A sum of squares for free fermions on a graph of five sites and seven bonds

The c are fermion operators, and n = c†c. There are N particles. Enclose the lowest eigenvalue E₀ of
  (a) H = −(c†₁c₂ + c†₁c₃ + c†₁c₄ + c†₂c₅ − c†₃c₄ + c†₃c₅ + c†₄c₅ + h.c.); N = 2
  (b) H = n₁ + n₅ − (3c†₁c₂ + 3c†₁c₃ + 3c†₁c₄ + 3c†₂c₅ + 3c†₃c₄ + 3c†₃c₅ + 3c†₄c₅ + h.c.); N = 2

Bounds are rounded outwards (lower ones down, upper ones up). Unless stated otherwise, percentages come from the rounded numbers as printed.

(a) The aim is to write the energy as a constant plus squares A†A, whose means cannot be negative. H is unchanged by complex conjugation and the site permutations (1 5) and (3 4). Average the ground state over the group that these generate, and write ≃ between operators that then have equal means. Then H ≃ −4c†₁c₂ − 8c†₁c₃ + 2c†₃c₄. Take
  A₁ = c₁ − c₂
    A₁†A₁ = n₁ + n₂ − (c†₁c₂ + h.c.) ≃ n₁ + n₂ − 2c†₁c₂
  A₂ = 2c₁ − c₂ − 4c₃ − 4c₄ + 4c₅
    A₂†A₂ = 4n₁ + n₂ + 16n₃ + 16n₄ + 16n₅ − (2c†₁c₂ + 8c†₁c₃ + 8c†₁c₄ − 8c†₁c₅ − 4c†₂c₃ − 4c†₂c₄ + 4c†₂c₅ − 16c†₃c₄ + 16c†₃c₅ + 16c†₄c₅ + h.c.) ≃ 20n₁ + n₂ + 32n₃ − 12c†₁c₂ − 96c†₁c₃ + 16c†₁c₅ + 16c†₂c₃ + 32c†₃c₄
  A₃ = 3c†₁ + 3c†₂ + 4c†₃ + 3c†₅
    A₃†A₃ = 43 − 9n₁ − 9n₂ − 16n₃ − 9n₅ − (9c†₁c₂ + 12c†₁c₃ + 9c†₁c₅ + 12c†₂c₃ + 9c†₂c₅ + 12c†₃c₅ + h.c.) ≃ 43 − 18n₁ − 9n₂ − 16n₃ − 36c†₁c₂ − 48c†₁c₃ − 18c†₁c₅ − 24c†₂c₃
  (Σn − 2) ≃ −2 + 2n₁ + n₂ + 2n₃, whose mean is 0
Let W = 42A₁†A₁ + 3A₂†A₂ + 2A₃†A₃ − 33(Σn − 2), and compare it with the energy term by term:
operator | coefficient in W | in 48H
c†₁c₂ | 42·(−2) + 3·(−12) + 2·(−36) = −192 | −192
c†₁c₃ | 3·(−96) + 2·(−48) = −384 | −384
c†₃c₄ | 3·32 = 96 | 96
n₁ | 42 + 3·20 + 2·(−18) − 33·2 = 0 | 0
n₂ | 42 + 3 + 2·(−9) − 33 = −6 | 0
c†₁c₅ | 3·16 + 2·(−18) = 12 | 0
c†₂c₃ | 3·16 + 2·(−24) = 0 | 0
n₃ | 3·32 + 2·(−16) − 33·2 = −2 | 0
1 | 2·43 − 33·(−2) = 152 | 0
So 48H ≃ W − 152 + 6n₂ + 2n₃ − 12c†₁c₅. As ⟨W⟩ ≥ 0 and products of n's have means in [0, 1] and the other terms in [−½, ½], E₀ ≥ (−152 − 6)/48 = −79/24 ≥ −3.2917.

For an upper bound, take the state (unnormalized; a ket lists its sites' occupations, and its own creation operators stand in the order of those sites):
  3|10100⟩ − 3|10010⟩ + 3|01100⟩ − 3|01010⟩ − 4|00110⟩ − 3|00101⟩ + 3|00011⟩ on sites 1, 2, 3, 4 and 5, with ⟨c†₁c₂⟩ = ⟨c†₂c₅⟩ = 9/35, ⟨c†₁c₃⟩ = ⟨c†₁c₄⟩ = ⟨c†₃c₅⟩ = ⟨c†₄c₅⟩ = 6/35, ⟨c†₃c₄⟩ = −27/70
This gives −4·(9/35) − 8·(6/35) + 2·(−27/70) = −111/35 from the hopping. So ⟨H⟩ = −111/35 ≤ −3.1714.

Hence −3.2917 ≤ E₀ ≤ −3.1714, a gap of 3.8% of the energy that the trial state gains by hopping (3.171). Numerically (uncertified) E₀ ≈ −3.1774, so the lower bound has 95% of the slack. Of the unrounded lower bound's slack in the ground state, in shares rounded to add up, the squares in turn hold 1%, under 1%, 2%, and the leftover terms 97%.

(b) Average as before. Then H ≃ 2n₁ − 12c†₁c₂ − 24c†₁c₃ − 6c†₃c₄. Take
  A₁ = 2c₁ − 4c₂ − 7c₃ + c₄ + 7c₅
    A₁†A₁ = 4n₁ + 16n₂ + 49n₃ + n₄ + 49n₅ − (8c†₁c₂ + 14c†₁c₃ − 2c†₁c₄ − 14c†₁c₅ − 28c†₂c₃ + 4c†₂c₄ + 28c†₂c₅ + 7c†₃c₄ + 49c†₃c₅ − 7c†₄c₅ + h.c.) ≃ 53n₁ + 16n₂ + 50n₃ − 72c†₁c₂ − 108c†₁c₃ + 28c†₁c₅ + 48c†₂c₃ − 14c†₃c₄
  A₂ = 5c†₁ + 4c†₂ + 6c†₃ + 6c†₄ + 4c†₅
    A₂†A₂ = 129 − 25n₁ − 16n₂ − 36n₃ − 36n₄ − 16n₅ − (20c†₁c₂ + 30c†₁c₃ + 30c†₁c₄ + 20c†₁c₅ + 24c†₂c₃ + 24c†₂c₄ + 16c†₂c₅ + 36c†₃c₄ + 24c†₃c₅ + 24c†₄c₅ + h.c.) ≃ 129 − 41n₁ − 16n₂ − 72n₃ − 72c†₁c₂ − 216c†₁c₃ − 40c†₁c₅ − 96c†₂c₃ − 72c†₃c₄
  (Σn − 2) ≃ −2 + 2n₁ + n₂ + 2n₃, whose mean is 0
Let W = 4A₁†A₁ + 2A₂†A₂ − 29(Σn − 2):
operator | in W | in 36H
c†₁c₂ | 4·(−72) + 2·(−72) = −432 | −432
c†₁c₃ | 4·(−108) + 2·(−216) = −864 | −864
c†₃c₄ | 4·(−14) + 2·(−72) = −200 | −216
n₁ | 4·53 + 2·(−41) − 29·2 = 72 | 72
c†₁c₅ | 4·28 + 2·(−40) = 32 | 0
n₂ | 4·16 + 2·(−16) − 29 = 3 | 0
c†₂c₃ | 4·48 + 2·(−96) = 0 | 0
n₃ | 4·50 + 2·(−72) − 29·2 = −2 | 0
1 | 2·129 − 29·(−2) = 316 | 0
So 36H ≃ W − 316 − 3n₂ + 2n₃ − 32c†₁c₅ − 16c†₃c₄. Thus E₀ ≥ (−316 − 3 − 16 − 8)/36 = −343/36 ≥ −9.5278.

For an upper bound, take the state:
  3|11000⟩ − 2|10100⟩ − 2|10010⟩ − 5|01100⟩ − 5|01010⟩ − 3|01001⟩ + 2|00101⟩ + 2|00011⟩ on sites 1, 2, 3, 4 and 5, with ⟨c†₁c₂⟩ = ⟨c†₂c₅⟩ = 5/21, ⟨c†₁c₃⟩ = ⟨c†₁c₄⟩ = ⟨c†₃c₅⟩ = ⟨c†₄c₅⟩ = 5/28, ⟨c†₃c₄⟩ = 11/28, ⟨n₁⟩ = ⟨n₅⟩ = 17/84
This gives −12·(5/21) − 24·(5/28) − 6·(11/28) = −19/2 from the hopping and 2·(17/84) = 17/42 from the site terms. So ⟨H⟩ = −191/21 ≤ −9.0952.

Hence −9.5278 ≤ E₀ ≤ −9.0952, a gap of 4.6% of the energy that the trial state gains by hopping (9.5). Numerically E₀ ≈ −9.0997, so the lower bound has 99% of the slack. The squares hold 4%, 15%, and the leftover terms 81%.